Raising a lower bound with batches of operators: 8 electrons in 8 orbitals of azete with its C4–H7 bond stretched to 2.15 Å

Azete (C₃H₃N, SMILES C1=CN=C1, with its heavy atoms numbered from the left), with its C4–H7 bond stretched from 1.08 to 2.15 Å. Bond lengths in Å: N–C4 1.27; C1–C4 1.53; C2–H6 1.07. We keep 8 electrons in 8 localized RHF/cc-pVDZ orbitals, and freeze the other 20. Filled in the mean field: 1 = σ(C1–C4), 2 = σ(C2–H6), 3 = π(N–C4), 4 = σ(C4–H7). Empty: 5 = σ*(C4–H7), 6 = π*(N–C4), 7 = σ*(C1–C4), 8 = σ*(C2–H6).

Let a_p and b_p remove an up and a down electron from orbital p, and E_pq = a_p†a_q + b_p†b_q. Then H = Σ h_pq E_pq + ½ Σ (pq|rs) (E_pq E_rs − δ_qr E_ps) is defined by these rounded integrals, with h_pq = h_qp and (pq|rs) = (qp|rs) = (rs|pq). Any others are set to zero. That can drop small repulsion integrals, apart from their mean field, which we add to h. With that and the rounding, this H is only a model of the active space. Energies are in millihartree.
h11 = −3254, h22 = −2686, h33 = −2739, h44 = −2396, h55 = −2285, h66 = −2554, h77 = −2339, h88 = −1738, h12 = 46, h14 = −54, h15 = 69, h17 = 219, h18 = −16, h24 = −59, h25 = −22, h27 = −17, h28 = −194, h36 = 191, h45 = −488, h47 = 70, h48 = −25, h57 = −4, h58 = 2, h78 = 30
(11|11) = 681, (11|22) = 226, (11|33) = 364, (11|44) = 328, (11|55) = 349, (11|66) = 431, (11|77) = 619, (11|88) = 228, (22|22) = 710, (22|33) = 232, (22|44) = 145, (22|55) = 160, (22|66) = 219, (22|77) = 236, (22|88) = 654, (33|33) = 525, (33|44) = 287, (33|55) = 318, (33|66) = 504, (33|77) = 358, (33|88) = 230, (44|44) = 456, (44|55) = 456, (44|66) = 336, (44|77) = 318, (44|88) = 145, (55|55) = 488, (55|66) = 368, (55|77) = 341, (55|88) = 161, (66|66) = 539, (66|77) = 416, (66|88) = 218, (77|77) = 620, (77|88) = 236, (88|88) = 660
(13|13) = 15, (14|14) = 22, (15|15) = 25, (16|16) = 33, (17|17) = 146, (28|28) = 153, (36|36) = 150, (45|45) = 161, (46|46) = 20, (47|47) = 21, (56|56) = 18, (57|57) = 22, (67|67) = 22
(11|12) = −23, (11|15) = −44, (11|17) = −28, (11|18) = 30, (11|24) = 15, (11|25) = 11, (11|28) = 35, (11|36) = −97, (11|45) = 120, (11|47) = −49, (11|57) = 14, (11|58) = −14, (22|12) = 18, (22|14) = −11, (22|15) = −18, (22|17) = 21, (22|18) = −18, (22|25) = −33, (22|27) = 17, (22|28) = 22, (22|36) = 26, (22|45) = 31, (22|47) = −12, (22|48) = 19, (22|78) = 11, (33|15) = −14, (33|17) = −60, (33|24) = 11, (33|28) = 34, (33|36) = 57, (33|45) = 95, (33|57) = 37, (33|58) = −11, (44|14) = 28, (44|15) = 31, (44|17) = −62, (44|18) = 11, (44|25) = 16, (44|28) = 16, (44|36) = −70, (44|45) = 14, (44|47) = 20, (44|48) = −14, (55|14) = 23, (55|15) = 25, (55|17) = −74, (55|18) = 12, (55|25) = 18, (55|28) = 21, (55|36) = −66, (55|45) = 13, (55|47) = 23, (55|48) = −14, (55|57) = 15, (66|14) = 22, (66|17) = −92, (66|18) = 13, (66|24) = 12, (66|25) = 11, (66|28) = 32, (66|45) = 124, (66|57) = 37, (66|58) = −11, (77|12) = −22, (77|14) = −14, (77|15) = −41, (77|18) = 25, (77|24) = 14, (77|28) = 38, (77|36) = −86, (77|45) = 117, (77|47) = −44, (77|57) = 17, (77|58) = −14, (88|12) = 16, (88|14) = −12, (88|15) = −18, (88|17) = 20, (88|18) = −20, (88|25) = −30, (88|27) = 14, (88|36) = 24, (88|45) = 31, (88|47) = −12, (88|48) = 20, (88|78) = 11
(13|16) = −21, (13|37) = −10, (13|46) = −10, (13|67) = 16, (14|15) = 19, (14|17) = −33, (14|36) = −14, (14|45) = 23, (15|17) = −14, (15|57) = −10, (16|37) = 15, (16|46) = 17, (16|56) = 10, (16|67) = −25, (17|36) = 40, (17|45) = −38, (17|47) = −18, (17|57) = −23, (17|78) = 12, (28|58) = −12, (34|46) = −12, (34|56) = −11, (35|46) = −10, (36|45) = −40, (37|67) = −14, (45|47) = −11, (45|57) = 28, (45|58) = −11, (46|56) = 17, (47|57) = 13

E₀ is the lowest energy of this finite-basis H for 8 electrons with total spin 0. ⟨H⟩ is linear in the moments γ_pq = ⟨E_pq⟩ and Γ(pq|rs) = ⟨E_pq E_rs⟩ − δ_qr γ_ps, the spin-free one- and two-electron reduced density matrices (RDMs). As H is real, we can take the state to be real, with γ_pq = γ_qp and Γ(pq|rs) = Γ(rs|pq) = Γ(qp|sr). Minimizing ⟨H⟩ over all values of the moments that meet a chosen set of necessary conditions is a semidefinite program, and gives a lower bound (the variational 2-RDM method, or bootstrap).

Our operators are the excitations E_pq, the triplet excitations M_pq = √6 b_p†a_q, the singlet pairs S_pq = b_q a_p + b_p a_q, the triplet pairs T_pq = √6 a_q a_p, the hole pairs S† and T†, and c_p = √2 a_p and c†. The square roots only clear fractions. Averaging a state over all directions of its spin leaves γ and Γ unchanged, so we always do so, for trial states too. Then γ and Γ determine the averages of our operators' products.

The N-representability conditions that we impose are:
- Sum rules, two for the number of electrons and one for the total spin: Σ γ_pp = 8, Σ_r Γ(pq|rr) = 7γ_pq and Σ_r Γ(pr|rq) = −2γ_pq.
- Box bounds: 0 ≤ γ_pp ≤ 2, 0 ≤ Γ(pp|qq) ≤ 4, and any other γ is within ±1 and Γ within ±2.
- ⟨A†A⟩ ≥ 0 for each single operator A above.
- The square O†O has ⟨O†O⟩ ≥ 0 for every real combination O of the operators in a chosen basis, so that their moment matrix ⟨A†B⟩ is positive semidefinite. It has a block for each type of operator, and the constant 1 counts as type E. Complete blocks give the P (S, T), Q (S†, T†) and G (E, M) conditions.

This H is small enough to diagonalize, so we do that first. To make a trial state, we take the main kets of the exact lowest state, and optimize and round their amplitudes. This trial state, which we don't normalize, gives an upper bound. In its kets, pq creates the singlet pair a_p†b_q† + a_q†b_p†, and pp creates a_p†b_p†.
ψ = 200|11 22 33 44⟩ − 60|11 22 33 55⟩ − 40|11 22 44 66⟩ − 16|11 33 44 88⟩ − 16|22 33 44 77⟩ + 12|11 22 55 66⟩ + 10|11 22 33 57⟩ − 8|11 22 34 56⟩ + 5|11 33 55 88⟩ + 5|22 33 55 77⟩ − 4|11 22 36 44⟩ + 4|13 22 44 67⟩ − 3|11 22 33 58⟩ − 3|11 22 33 77⟩ + 3|11 44 66 88⟩ + 3|14 22 33 66⟩ − 3|14 22 33 77⟩ − 3|15 22 33 44⟩ + 3|17 22 33 45⟩ + 3|22 33 44 57⟩ − 3|22 33 44 66⟩ + 3|22 44 66 77⟩ − 2|11 22 33 66⟩ − 2|11 22 57 66⟩ − 2|22 33 44 55⟩ + |11 22 36 55⟩ + |11 22 45 66⟩ + |11 34 56 88⟩ − |13 22 55 67⟩ + |15 22 33 77⟩ − |17 22 36 44⟩ − |17 22 44 66⟩ − |17 22 45 66⟩ − |22 33 47 55⟩ + |22 34 56 77⟩ − |22 55 66 77⟩ + |33 44 77 88⟩
Its energy is U ≈ −13639.092, and its correlation energy, counted from its first ket, is 115. The orbitals hold 1.98, 1.99, 1.92, 1.82, 0.18, 0.09, 0.02 and 0.01 electrons, each rounded separately. By the gap we mean U minus the lower bound, and by a gain or loss a rise or fall of the lower bound. We also solve with complete blocks beforehand, and use that bound and E₀ to judge our progress and decide when to stop.

We start from the 196 operators that come nearest to annihilating ψ, and add 5 by a quick search that, after each solve, takes the candidate with the highest estimated gain per operator. That gives this basis:
Block E: all but the constant, E11, E22, E33, E44, E51, E52, E53, E61, E62, E63, E64, E72, E73, E74, E81, E82, E83 and E84
Block M: all but M51, M52, M53, M54, M61, M62, M63, M64, M71, M72, M73, M74, M81, M82, M83 and M84
Block S: all but S11, S12, S13, S14, S22, S23, S24, S33, S34 and S44
Block S†: all but S56†, S57†, S58†, S67†, S68†, S77† and S78†
Block T: all but T12, T13, T14, T23, T24 and T34
Block T†: all but T56†, T57†, T58†, T67†, T68† and T78†
Block c: c5, c6, c7, c8
Block c†: c1†, c2†, c3†, c4†
The bound is then −13958.

For a large molecule, one solve for each operator is too slow, so here we add batches of up to 10. A candidate is an operator or small group that would give its block a negative eigenvalue at the minimizer, and its square is that of the lowest eigenvector. In each round we shortlist up to 80 candidates, by cheap estimates that use ψ. Choices are made before rounding, and ties or very near ties are broken arbitrarily. Gains, losses and computed bounds follow from the rounded gaps, so a very small gain or loss shows as zero. Moments, matrix entries, weights and other diagnostics are each rounded from unrounded values, so they can disagree in the last digits, or show as zero when small. Numbers are computed in floating point unless they are called proved. Proved bounds are rounded outwards, and the windows between them come from the printed numbers, as do percentages. By the minimizer we mean the optimal moments, taken near their analytic centre if they aren't unique.

If a square averages to −v at the minimizer, forcing it up to zero should raise the bound by about kv²/2, where k is its stiffness. A new operator often gains more than that, since it allows other squares too. One extra solve gives the stiffness of every square: 1/k = gᵀ(∇²Φ)⁻¹g, where g is the gradient of that average with respect to the independent moments, and Φ = −μ Σ log det is the interior-point solver's barrier, summed over the blocks and scalar inequalities, at the central path's point with μ = gap/200.

Candidates can overlap, if they push the minimizer the same way. With C_ij = g_iᵀ(∇²Φ)⁻¹g_j, the overlap of two is C_ij/√(C_ii C_jj), and a batch's joint estimate is the maximum of w·v − wᵀCw/2 over weights w ≥ 0. We fill batches in several ways: by violation per operator, by estimate per operator, by whatever adds most to the joint estimate per operator, and by estimate within each of the two most promising blocks, if that gives a full batch that is new. To offset the factors √6, we divide the violations in blocks M, T and T† by 3 before comparing them. We then solve again for each batch and keep the best. The gains of single candidates and pairs are shown only for comparison, and the pairs are mostly those with the lowest and highest overlaps.

Round 1. The gap is 319.
The off-diagonal moments that lower the minimizer's energy most, relative to ψ, are γ45 = 0.23 (0.00 in ψ; coefficient −976 in ⟨H⟩, counting every term with this moment), γ36 = −0.30 (−0.03 in ψ; coefficient 382 in ⟨H⟩), Γ(16|37) = −2 (−0.03 in ψ; coefficient 30 in ⟨H⟩) and Γ(36|36) = −0.68 (−0.38 in ψ; coefficient 150 in ⟨H⟩).
The candidates in any of the batches:
add | lowest eigenvector of the enlarged matrix | eigenvalue −v | eigenvector's square in ψ | k | kv²/2 | gain
E53 | 0.8 E46 − 0.6 E53 + 0.04 E13 + … | −1.3 | 0.58 | 95 | 80 | 28
E61 | 0.8 E37 + 0.6 E61 − 0.1 E67 − 0.05 E31 + … | −1.4 | 0.58 | 200 | 196 | 56
E73 | 0.8 E16 + 0.6 E73 + 0.1 E13 + 0.04 E76 + … | −1.3 | 0.60 | 220 | 186 | 50
E74 | 0.8 E47 + 0.6 E74 − 0.08 E54 − 0.08 E75 + … | −1.4 | 0.57 | 120 | 118 | 41
M63 | 0.6 M63 − 0.6 M17 + 0.5 M45 − 0.2 M36 + … | −4.3 | 1.7 | 25 | 231 | 97
M71 | 0.8 M36 − 0.5 M71 + 0.3 M17 − 0.1 M15 + … | −2.2 | 1.5 | 24 | 58 | 54
M74 | 0.8 M47 − 0.6 M74 + 0.06 M75 − 0.06 M45 + … | −4.2 | 1.8 | 21 | 185 | 39
S13 | 0.8 S67 + 0.6 S13 − 0.04 S37 + 0.03 S35 + … | −1.8 | 0.61 | 75 | 122 | 61
S22 | S88 + 0.2 S22 + 0.07 S27 − 0.04 S18 + … | −0.19 | 0.10 | 360 | 6 | 13
S34 | 0.8 S56 − 0.6 S34 + 0.06 S46 + 0.04 S38 + … | −1.7 | 0.55 | 65 | 94 | 39
S44 | 0.8 S77 + 0.6 S44 + 0.2 S55 − 0.1 S45 + … | −3.1 | 1.0 | 62 | 298 | 71
S56† | 0.8 S34† − 0.6 S56† − 0.2 S46† + 0.1 S35† + … | −1.9 | 0.53 | 85 | 153 | 52
S67† | 0.8 S13† + 0.6 S67† − 0.1 S37† − 0.03 S16† + … | −1.8 | 0.59 | 85 | 138 | 65
S77† | 0.8 S44† + 0.6 S77† + 0.2 S55† + 0.2 S11† + … | −2.5 | 1.1 | 67 | 209 | 58
Some pairs of them:
one | other | overlap | gain from both
S13 | S34 | −0.10 | 102
S13 | S67† | 0.91 | 66
S34 | S56† | 0.82 | 52
S44 | S67† | 0.02 | 137
The batches:
filled by | candidates | sum of estimates | joint estimate | gain
most violated | S44; S77†; S56†; S67†; S13; S34; M63; M74; E74; E61 | 1744 | 777 | 209
highest estimates | S44; M63; S77†; E73; M74; E61; S56†; S67†; S13; E74 | 1836 | 795 | 208
best joint estimate | S44; M63; E73; S56†; S67†; E53; E61; E74; M71; S22 | 1464 | 831 | 210
We keep E53, E61, E73, E74, M63, M71, S22, S44, S56† and S67†.

The dual solution is a certificate: it writes ⟨H⟩ as the bound plus nonnegative terms, such as weighted squares. A term's slack is its value in ψ, so the slacks add up to the gap and show where the bound, or ψ, falls short. In a tight certificate, an operator's square can therefore have a large weight only if the operator nearly annihilates ψ. A certificate's split into squares isn't unique, so squares that we quote in different places can come from different splits.

Round 2. The gap is 109.4.
Terms with most slack, taking at most one from each block: the square of E17 + 0.96 E36 + 0.84 E88 − 0.43 E45 + … with weight 77 has 30; the square of S33† + 0.48 S36† + 0.41 S66† + 0.36 S11† + … with weight 71 has 12; the square of M17 − 0.28 M15 − 0.25 M71 − 0.23 M47 + … with weight 36 has 7.
Off the diagonal, the energy is lowered most by γ36 = −0.14 (−0.03 in ψ; coefficient 382 in ⟨H⟩), Γ(17|17) = −0.41 (−0.16 in ψ; coefficient 146 in ⟨H⟩) and Γ(36|36) = −0.60 (−0.38 in ψ; coefficient 150 in ⟨H⟩).
The candidates in any of the batches:
add | eigenvector | −v | in ψ | k | kv²/2 | gain
1 | 0.5 E47 − 0.4 E36 − 0.3 E48 − 0.2 + … | −0.035 | 0.11 | 240 | 0.1 | 0.5
E11 | 0.5 E47 − 0.4 E48 − 0.4 E77 − 0.1 E11 + … | −0.046 | 0.12 | 220 | 0.2 | 0.5
E22, E44 | 0.5 E22 − 0.5 E44 + 0.4 E36 + 0.3 E88 + … | −0.68 | 0.077 | 68 | 16 | 33.3
E33 | 0.5 E66 + 0.4 E36 + 0.4 E57 + 0.2 E33 + … | −0.079 | 0.17 | 180 | 0.6 | 1.7
E51 | 0.6 E17 − 0.4 E15 + 0.4 E36 − 0.1 E51 + … | −0.028 | 0.15 | 230 | 0.1 | 1.2
E62 | 0.7 E38 − 0.4 E68 + 0.3 E16 + 0.1 E62 + … | −0.013 | 0.034 | 42 | <0.1 | 0.0
E63 | 0.6 E36 + 0.4 E17 + 0.4 E63 − 0.3 E45 + … | −0.28 | 0.14 | 67 | 2.6 | 28.1
E64 | 0.5 E16 + 0.4 E37 − 0.4 E67 + 0.1 E64 + … | −0.024 | 0.041 | 270 | 0.1 | 0.4
E72 | 0.7 E36 + 0.4 E88 − 0.2 E54 + 0.05 E72 + … | −0.0035 | 0.11 | 1300 | <0.1 | 0.0
E82 | 0.6 E17 + 0.4 E18 + 0.2 E27 − 0.1 E82 + … | −0.024 | 0.057 | 81 | <0.1 | 0.2
M51 | 0.6 M17 + 0.4 M47 − 0.4 M15 + 0.1 M51 + … | −0.091 | 0.15 | 25 | 0.1 | 1.4
M54 | 0.5 M36 + 0.4 M47 − 0.3 M24 + 0.3 M54 + … | −0.23 | 0.21 | 4.2 | 0.1 | 2.0
M61 | 0.8 M37 − 0.3 M65 + 0.3 M16 − 0.2 M61 + … | −0.13 | 0.16 | 88 | 0.7 | 1.9
S11 | 0.9 S77 + 0.2 S11 + 0.2 S55 − 0.2 S57 + … | −0.20 | 0.10 | 400 | 8.0 | 9.7
S33 | 0.8 S66 + 0.4 S36 + 0.3 S33 + 0.07 S77 + … | −0.34 | 0.087 | 150 | 8.7 | 10.9
S34 | 0.7 S56 + 0.4 S46 + 0.4 S37 − 0.2 S34 + … | −0.061 | 0.079 | 120 | 0.2 | 0.4
S57† | 0.7 S44† + 0.5 S11† + 0.3 S14† − 0.3 S57† + … | −0.16 | 0.10 | 170 | 2.2 | 5.2
S77† | 0.9 S11† + 0.2 S77† − 0.2 S15† + 0.1 S44† + … | −0.18 | 0.094 | 840 | 14 | 13.0
T57† | 0.7 T17† + 0.7 T45† − 0.1 T47† − 0.09 T57† + … | −0.039 | 0.046 | 360 | 0.3 | 1.0
Some pairs of them:
one | other | overlap | gain from both
1 | E11 | 0.93 | 18.1
1 | E33 | 0.74 | 17.6
E51 | S11 | 0.20 | 10.4
E62 | E63 | −0.63 | 28.2
The batches:
filled by | candidates | sum of estimates | joint estimate | gain
most violated | E22, E44; S33; E63; S11; S77†; S57†; E33; M54; S34 | 52.4 | 44 | 88.1
highest estimates | S77†; S33; E22, E44; S11; E63; S57†; M61; E33; T57† | 53.1 | 42 | 86.8
best joint estimate | S77†; S33; E22, E44; S57†; E63; E62; S34; S11; M51 | 51.8 | 46 | 81.4
block E only | E22, E44; E63; E33; E11; 1; E51; E64; E82; E72 | 19.7 | 19 | 90.3
We keep the constant, E11, E22, E33, E44, E51, E63, E64, E72 and E82. The sum E11 + E77 counts the electrons in σ(C1–C4) and σ*(C1–C4) together, and that number fluctuates much less than its parts: its variance is 0.0080 in ψ, against 0.032 for E11 alone. The new certificate has E11 in the square of E11 + 0.99 E77 + 0.71 E66 − 4.59 + …, with weight 470.

Round 3. The gap is 19.05.
Terms with most slack: the square of S44† + 0.98 S11† + 0.79 S14† + 0.68 S33† + … with weight 16 has 2.0; the square of E16 + 0.95 E46 + 0.8 E56 − 0.61 E13 + … with weight 19 has 1.8; the square of M17 + 0.31 M36 − 0.21 M47 − 0.15 M77 + … with weight 69 has 1.6.
Off the diagonal, the energy is lowered most by Γ(17|17) = −0.21 (−0.16 in ψ; coefficient 146 in ⟨H⟩), Γ(36|36) = −0.42 (−0.38 in ψ; coefficient 150 in ⟨H⟩), Γ(35|46) = 0.25 (0.07 in ψ; coefficient −20 in ⟨H⟩) and Γ(16|16) = −0.13 (−0.03 in ψ; coefficient 33 in ⟨H⟩).
The candidates in any of the batches:
add | eigenvector | −v | in ψ | k | kv²/2 | gain
E52 | 0.4 E36 − 0.4 E15 + 0.3 E47 + 0.024 E52 + … | −0.0010 | 0.0071 | 500 | <0.01 | 0.07
M51 | 0.8 M15 − 0.4 M17 + 0.3 M11 − 0.07 M51 + … | −0.019 | 0.028 | 250 | 0.05 | 0.25
M54 | 0.7 M36 − 0.6 M45 + 0.3 M54 − 0.2 M63 + … | −0.23 | 0.036 | 52 | 1.4 | 2.03
M61 | 0.8 M16 + 0.4 M13 + 0.2 M37 − 0.06 M61 + … | −0.015 | 0.051 | 620 | 0.07 | 0.15
M74 | 0.7 M47 + 0.4 M36 − 0.3 M17 − 0.06 M74 + … | −0.014 | 0.027 | 430 | 0.04 | 0.17
M82 | 0.8 M28 + 0.3 M36 − 0.3 M17 − 0.08 M82 + … | −0.019 | 0.013 | 31 | 0.01 | 0.11
S11 | 0.7 S77 + 0.6 S55 + 0.3 S66 + 0.1 S11 + … | −0.057 | 0.035 | 890 | 1.4 | 1.45
S24 | 0.9 S28 + 0.4 S45 − 0.3 S17 + 0.022 S24 + … | −0.00090 | 0.0029 | 6100 | <0.01 | 0.03
S33 | 0.8 S66 + 0.4 S45 + 0.3 S78 + 0.2 S33 + … | −0.027 | 0.0094 | 140 | 0.05 | 0.22
S34 | 0.8 S56 + 0.3 S46 + 0.3 S68 − 0.2 S34 + … | −0.020 | 0.030 | 530 | 0.11 | 0.20
S57† | 0.8 S44† + 0.3 S11† + 0.3 S14† − 0.1 S57† + … | −0.026 | 0.018 | 1300 | 0.44 | 0.87
S77† | 0.8 S11† + 0.5 S44† + 0.2 S55† + 0.1 S77† + … | −0.049 | 0.040 | 910 | 1.1 | 1.67
T24 | T28 − 0.2 T57 + 0.1 T17 + 0.019 T24 + … | −0.0019 | 0.0034 | 4100 | 0.01 | 0.03
T58† | 0.8 T45† − 0.5 T28† − 0.2 T47† + 0.024 T58† + … | −0.0031 | 0.013 | 830 | <0.01 | 0.03
Some pairs of them:
one | other | overlap | gain from both
E52 | M82 | −0.44 | 0.19
E52 | T58† | 0.75 | 0.11
S24 | T58† | 0.75 | 0.06
The batches:
filled by | candidates | sum of estimates | joint estimate | gain
most violated | M54; S11; S77†; S33; S57†; S34; M51; M82; M61; M74 | 4.67 | 3.9 | 5.89
highest estimates | S11; M54; S77†; S57†; S34; M61; S33; M51; M74; T24 | 4.67 | 4.1 | 5.90
best joint estimate | S11; M54; S77†; S57†; T58†; S33; S24; T24; M82; E52 | 4.41 | 4.2 | 5.61
We keep M51, M54, M61, M74, S11, S33, S34, S57†, S77† and T24.

With 30 operators added, the bound is −13652.24 and the gap is 13.15. We stop here, because little is left to gain in this way.

To judge what completing one block would gain, we can add up kv²/2 over the negative eigenvectors that it would have at the last minimizer:
block | lowest eigenvalue | Σ kv²/2 | gain
E | −0.0061 | 0.01 | 0.20
M | −0.028 | 0.08 | 0.29
S | −0.021 | 0.43 | 0.69
S† | −0.0047 | 0.01 | 0.09
T | −0.00046 | <0.01 | 0.01
T† | −0.0019 | 0.01 | 0.07
Completing every block, which gives all of P, Q and G, would leave a gap of 12.11. Adding the T1 and T2 conditions as well, ⟨O†O + OO†⟩ ≥ 0 for every cubic O, would leave 2.013.

Call an orbital full if it holds over 1.5 electrons in ψ, empty if under 0.5, and otherwise half-full. This is what the bound loses when a whole class of operators is taken out of the basis, leaving aside the constant and any linear operators:
block | takes electrons from | puts them into | operators | loss
E | full | full | 16 | 45.0
E | empty | full | 16 | 237.1
E | full | empty | 11 | 192.0
E | empty | empty | 16 | 63.6
M | full | full | 16 | 1.59
M | empty | full | 16 | 5.58
M | full | empty | 6 | 4.97
M | empty | empty | 16 | 1.69
S | full, full | – | 5 | 2.96
S | empty, full | – | 16 | 1.97
S | empty, empty | – | 10 | 3.69
S† | – | full, full | 10 | 6.45
S† | – | empty, full | 16 | 2.11
S† | – | empty, empty | 7 | 6.08
T | empty, full | – | 16 | 0.51
T | full, full | – | 1 | 0.09
T | empty, empty | – | 6 | 0.02
T† | – | full, full | 6 | 0.10
T† | – | empty, full | 16 | 0.34

The sum-of-squares certificate for the conditions that we chose, rounded to rational numbers and verified in exact arithmetic, proves E₀ ≥ −13652.24. These are some of its main squares:
weight | operator | slack
409 | E77 + 0.99 E11 + 0.75 E66 − 4.76 + … | 0.5
348 | E17 − 0.2 E66 − 0.18 E55 + 0.67 + … | 0.8
163 | E55 + 0.98 E44 + 0.48 E33 − 2.96 + … | 0.4
124 | E36 + 0.57 E33 + 0.52 E66 − 1.16 + … | 0.5
80 | E45 + 0.71 E66 + 0.64 E33 − 1.3 + … | 0.6
16 | M45 − 0.3 M54 − 0.27 M15 + 0.24 M47 + … | 0.2
The sum E11 + E77 counts the electrons in σ(C1–C4) and σ*(C1–C4) together, and that number fluctuates much less than its parts: its variance is 0.0080 in ψ, against 0.035 for E77 alone.
Since E17 puts an electron into the nearly full σ(C1–C4), it nearly annihilates ψ, and its square averages to only 0.017 there.
The sum E44 + E55 counts the electrons in σ(C4–H7) and σ*(C4–H7) together, and that number fluctuates much less than its parts: its variance is 0.0079 in ψ, against 0.31 for E55 alone.

With the trial state, we have proved −13652.24 ≤ E₀ ≤ −13639.09, a window of 13.15, or 11% of ψ's correlation energy. Our earlier diagonalization gave E₀ ≈ −13640.83, so the lower bound is off by 11.41 and the upper by 1.74.